Bazley against Temple for masses 2, 1 and 10 and charges −1/2, −1 and 10

In the 3D continuum (ħ = 1), three particles with masses 2, 1 and 10 and charges −1/2, −1 and 10 have
H = p₁²/4 + p₂²/2 + p₃²/20 + 1/(2r₁₂) − 5/r₁₃ − 10/r₂₃.
E is the bottom of the spectrum at zero total momentum.

Final and intermediate bounds are rounded outwards (lower ones down, upper ones up), with the masses around a fixed centre rounded up. Gaps come from the printed bounds.

1. Bazley's projection. Dropping p₃²/20 leaves the masses 2 and 1 around a fixed centre. Without 1/(2r₁₂) the ground state is exp(−10r₁₃ − 10r₂₃), at −25 − 50 = −75, and the next level is 75/4 higher. That alone gives E ≥ −75. The bare ground state has ⟨r₁₂⟩ = 35/(16·10) = 7/32, so by Cauchy–Schwarz 1/(2r₁₂) is at least (1/2)/(7/32) times its projector. That lifts this one state and leaves the next level where it is.
E ≥ −75 + min((1/2)/(7/32), 75/4) = −509/7 ≥ −72.715. It also shows that H's second level is at least −56.25.

2. Unscreened exponents. For ψ = exp(−8.33r₁₃ − 9.09r₂₃),
Hψ/ψ = −66.262125 − 0.002/r₁₃ − 0.001/r₂₃ + 1/(2r₁₂) − 7.57197·cos θ, with θ the angle at 3.
1/r₁₃ has mean and standard deviation 8.33, and 1/r₂₃ has 9.09; cos θ has mean 0 and variance 1/3. These are independent. Particle 2's cloud has the potential 1/r − (9.09 + 1/r)e^(−18.18r), and ⟨1/r₁₂²⟩ = ∫k dk/((1 + k²/277.5556)(1 + k²/330.5124))².
⟨1/r₁₂⟩ = 8.33·9.09·(8.33² + 3·8.33·9.09 + 9.09²)/17.42³ ≈ 5.43132
⟨1/r₁₂²⟩ = 2·75.7197²·152.017/13.2392² − 8·75.7197⁴·ln(9.09/8.33)/13.2392³ ≈ 50.3645, so Var(1/r₁₂) ≈ 20.865
⟨1/(r₁₂r₁₃)⟩ = 8.33²·9.09·26.51/17.42² ≈ 55.1020, so their covariance is about 9.8591
⟨1/(r₁₂r₂₃)⟩ = 9.09²·8.33·25.75/17.42² ≈ 58.4055, so their covariance is about 9.0348
⟨cos θ/r₁₂⟩ = 75.7197²/17.42³ ≈ 1.0846
H's mean is −66.262125 − 0.002·8.33 − 0.001·9.09 + (1/2)·5.43132, between −63.573 and −63.572, so E ≤ −63.572. Its variance, about (0.002·8.33)² + (0.001·9.09)² + 7.57197²/3 + (1/4)·20.865 − 0.002·9.8591 − 0.001·9.0348 − 7.57197·1.0846, is at most 16.09.
Temple's inequality, mean − variance/(second level − mean), gives E ≥ −63.573 − 16.09/(63.572 − 56.25) ≥ −65.771.

3. Screened exponents. For ψ = exp(−8r₁₃ − 9r₂₃),
Hψ/ψ = −63.75 − 0.2/r₁₃ − 0.1/r₂₃ + 1/(2r₁₂) − 7.2·cos θ.
1/r₁₃ has mean and standard deviation 8, and 1/r₂₃ has 9.
⟨1/r₁₂⟩ = 8·9·(8² + 3·8·9 + 9²)/17³ ≈ 5.290454
⟨1/r₁₂²⟩ = 2·72²·145/17² − 8·72⁴·ln(9/8)/17³ ≈ 47.80079, so Var(1/r₁₂) ≈ 19.812
⟨1/(r₁₂r₁₃)⟩ = 8²·9·26/17² ≈ 51.82007, so their covariance is about 9.4964
⟨1/(r₁₂r₂₃)⟩ = 9²·8·25/17² ≈ 56.05536, so their covariance is about 8.4413
⟨cos θ/r₁₂⟩ = 72²/17³ ≈ 1.0552
H's mean is −63.75 − 0.2·8 − 0.1·9 + (1/2)·5.290454, between −63.605 and −63.604, so E ≤ −63.604. Its variance, about (0.2·8)² + (0.1·9)² + 7.2²/3 + (1/4)·19.812 − 0.2·9.4964 − 0.1·8.4413 − 7.2·1.0552, is at most 15.27.
Temple's inequality gives E ≥ −63.605 − 15.27/(63.604 − 56.25) ≥ −65.682.

4. Retuned exponents, aimed at Temple's bound. For ψ = exp(−8.14r₁₃ − 9.03r₂₃),
Hψ/ψ = −64.725375 − 0.116/r₁₃ − 0.067/r₂₃ + 1/(2r₁₂) − 7.35042·cos θ.
1/r₁₃ has mean and standard deviation 8.14, and 1/r₂₃ has 9.03.
⟨1/r₁₂⟩ = 8.14·9.03·(8.14² + 3·8.14·9.03 + 9.03²)/17.17³ ≈ 5.34833
⟨1/r₁₂²⟩ = 2·73.5042²·147.8005/15.2813² − 8·73.5042⁴·ln(9.03/8.14)/15.2813³ ≈ 48.8449, so Var(1/r₁₂) ≈ 20.240
⟨1/(r₁₂r₁₃)⟩ = 8.14²·9.03·26.2/17.17² ≈ 53.1737, so their covariance is about 9.6383
⟨1/(r₁₂r₂₃)⟩ = 9.03²·8.14·25.31/17.17² ≈ 56.9838, so their covariance is about 8.6884
⟨cos θ/r₁₂⟩ = 73.5042²/17.17³ ≈ 1.0674
H's mean is −64.725375 − 0.116·8.14 − 0.067·9.03 + (1/2)·5.34833, between −63.601 and −63.600, so E ≤ −63.600. Its variance, about (0.116·8.14)² + (0.067·9.03)² + 7.35042²/3 + (1/4)·20.240 − 0.116·9.6383 − 0.067·8.6884 − 7.35042·1.0674, is at most 14.79.
Temple's inequality gives E ≥ −63.601 − 14.79/(63.600 − 56.25) ≥ −65.614.

Result: −65.614 ≤ E ≤ −63.604. Relative to the trial state's total binding, 63.604, the gaps are 17.9% (no repulsion), 14.3% (Bazley), 3.4% (Temple, unscreened exponents), 3.3% (Temple, screened exponents) and 3.2% (Temple, retuned exponents). A large basis gives −63.727 (uncertified), 1.887 above the lower bound and 0.123 below the upper. By Eckart's inequality, the ground state's weight in exp(−8r₁₃ − 9r₂₃) is at least (63.604 − 56.25)/(65.614 − 56.25) ≥ 0.78.

Second case. Three particles with masses 2, 1 and 10 and charges −3/4, −1 and 10 have
H = p₁²/4 + p₂²/2 + p₃²/20 + 3/(4r₁₂) − 15/(2r₁₃) − 10/r₂₃.

1. Bazley's projection. Since p₃² = (p₁ + p₂)² = p₁²/4 − p₂²/3 + (4/3)((3/4)p₁ + p₂)², the kinetic energy is at least that of masses 1.91 and 1.04 around a fixed centre. Without 3/(4r₁₂) the ground state is exp(−14.325r₁₃ − 10.4r₂₃), at −1719/32 − 52 = −3383/32, and the next level is 39 higher. That alone gives E ≥ −105.719. The bare ground state has ⟨r₁₂⟩ = 3/28.65 + 3/20.8 − (3·14.325² + 7·14.325·10.4 + 3·10.4²)/(2·24.725³) ≤ 0.1834, so by Cauchy–Schwarz 3/(4r₁₂) is at least (3/4)/0.1834 times its projector.
E ≥ −3383/32 + min((3/4)/0.1834, 39) ≥ −101.630. It also shows that H's second level is at least −66.719.

2. Unscreened exponents. For ψ = exp(−12.5r₁₃ − 9.09r₂₃),
Hψ/ψ = −92.320455 − 0.001/r₂₃ + 3/(4r₁₂) − 11.3625·cos θ, with θ the angle at 3.
1/r₁₃ has mean and standard deviation 12.5, and 1/r₂₃ has 9.09; cos θ has mean 0 and variance 1/3. These are independent. Particle 2's cloud has the potential 1/r − (9.09 + 1/r)e^(−18.18r), and ⟨1/r₁₂²⟩ = ∫k dk/((1 + k²/625)(1 + k²/330.5124))².
⟨1/r₁₂⟩ = 12.5·9.09·(12.5² + 3·12.5·9.09 + 9.09²)/21.59³ ≈ 6.545744
⟨1/r₁₂²⟩ = 2·113.625²·238.8781/73.6219² − 8·113.625⁴·ln(12.5/9.09)/73.6219³ ≈ 73.49050, so Var(1/r₁₂) ≈ 30.644
⟨1/(r₁₂r₁₃)⟩ = 12.5²·9.09·30.68/21.59² ≈ 93.48329, so their covariance is about 11.661
⟨1/(r₁₂r₂₃)⟩ = 9.09²·12.5·34.09/21.59² ≈ 75.53696, so their covariance is about 16.036
⟨cos θ/r₁₂⟩ = 113.625²/21.59³ ≈ 1.2829
H's mean is −92.320455 − 0.001·9.09 + (3/4)·6.545744, between −87.421 and −87.420, so E ≤ −87.420. Its variance, about (0.001·9.09)² + 11.3625²/3 + (9/16)·30.644 − 0.0015·16.036 − 17.04375·1.2829, is at most 38.39.
Temple's inequality, mean − variance/(second level − mean), gives E ≥ −87.421 − 38.39/(87.420 − 66.719) ≥ −89.276.

3. Screened exponents. For ψ = exp(−12.2r₁₃ − 8.8r₂₃),
Hψ/ψ = −87.244 − 0.18/r₁₃ − 0.32/r₂₃ + 3/(4r₁₂) − 10.736·cos θ.
1/r₁₃ has mean and standard deviation 12.2, and 1/r₂₃ has 8.8.
⟨1/r₁₂⟩ = 12.2·8.8·(12.2² + 3·12.2·8.8 + 8.8²)/21³ ≈ 6.35697
⟨1/r₁₂²⟩ = 2·107.36²·226.28/71.4² − 8·107.36⁴·ln(12.2/8.8)/71.4³ ≈ 69.3304, so Var(1/r₁₂) ≈ 28.919
⟨1/(r₁₂r₁₃)⟩ = 12.2²·8.8·29.8/21² ≈ 88.5075, so their covariance is about 10.952
⟨1/(r₁₂r₂₃)⟩ = 8.8²·12.2·33.2/21² ≈ 71.1254, so their covariance is about 15.184
⟨cos θ/r₁₂⟩ = 107.36²/21³ ≈ 1.2446
H's mean is −87.244 − 0.18·12.2 − 0.32·8.8 + (3/4)·6.35697, between −87.489 and −87.488, so E ≤ −87.488. Its variance, about (0.18·12.2)² + (0.32·8.8)² + 10.736²/3 + (9/16)·28.919 − 0.27·10.952 − 0.48·15.184 − 16.104·1.2446, is at most 37.16.
Temple's inequality gives E ≥ −87.489 − 37.16/(87.488 − 66.719) ≥ −89.279.

4. Retuned exponents, aimed at Temple's bound. For ψ = exp(−12.4r₁₃ − 8.9r₂₃),
Hψ/ψ = −89.6935 − 0.06/r₁₃ − 0.21/r₂₃ + 3/(4r₁₂) − 11.036·cos θ.
1/r₁₃ has mean and standard deviation 12.4, and 1/r₂₃ has 8.9.
⟨1/r₁₂⟩ = 12.4·8.9·(12.4² + 3·12.4·8.9 + 8.9²)/21.3³ ≈ 6.44155
⟨1/r₁₂²⟩ = 2·110.36²·232.97/74.55² − 8·110.36⁴·ln(12.4/8.9)/74.55³ ≈ 71.1987, so Var(1/r₁₂) ≈ 29.705
⟨1/(r₁₂r₁₃)⟩ = 12.4²·8.9·30.2/21.3² ≈ 91.0922, so their covariance is about 11.217
⟨1/(r₁₂r₂₃)⟩ = 8.9²·12.4·33.7/21.3² ≈ 72.9579, so their covariance is about 15.628
⟨cos θ/r₁₂⟩ = 110.36²/21.3³ ≈ 1.2603
H's mean is −89.6935 − 0.06·12.4 − 0.21·8.9 + (3/4)·6.44155, between −87.476 and −87.475, so E ≤ −87.475. Its variance, about (0.06·12.4)² + (0.21·8.9)² + 11.036²/3 + (9/16)·29.705 − 0.09·11.217 − 0.315·15.628 − 16.554·1.2603, is at most 34.56.
Temple's inequality gives E ≥ −87.476 − 34.56/(87.475 − 66.719) ≥ −89.142.

Result: −89.142 ≤ E ≤ −87.488. Relative to the trial state's total binding, 87.488, the gaps are 20.8% (no repulsion), 16.2% (Bazley), 2.0% (Temple, unscreened exponents), 2.0% (Temple, screened exponents) and 1.9% (Temple, retuned exponents). A large basis gives −87.673 (uncertified). By Eckart's inequality, the ground state's weight in exp(−12.2r₁₃ − 8.8r₂₃) is at least (87.488 − 66.719)/(89.142 − 66.719) ≥ 0.926.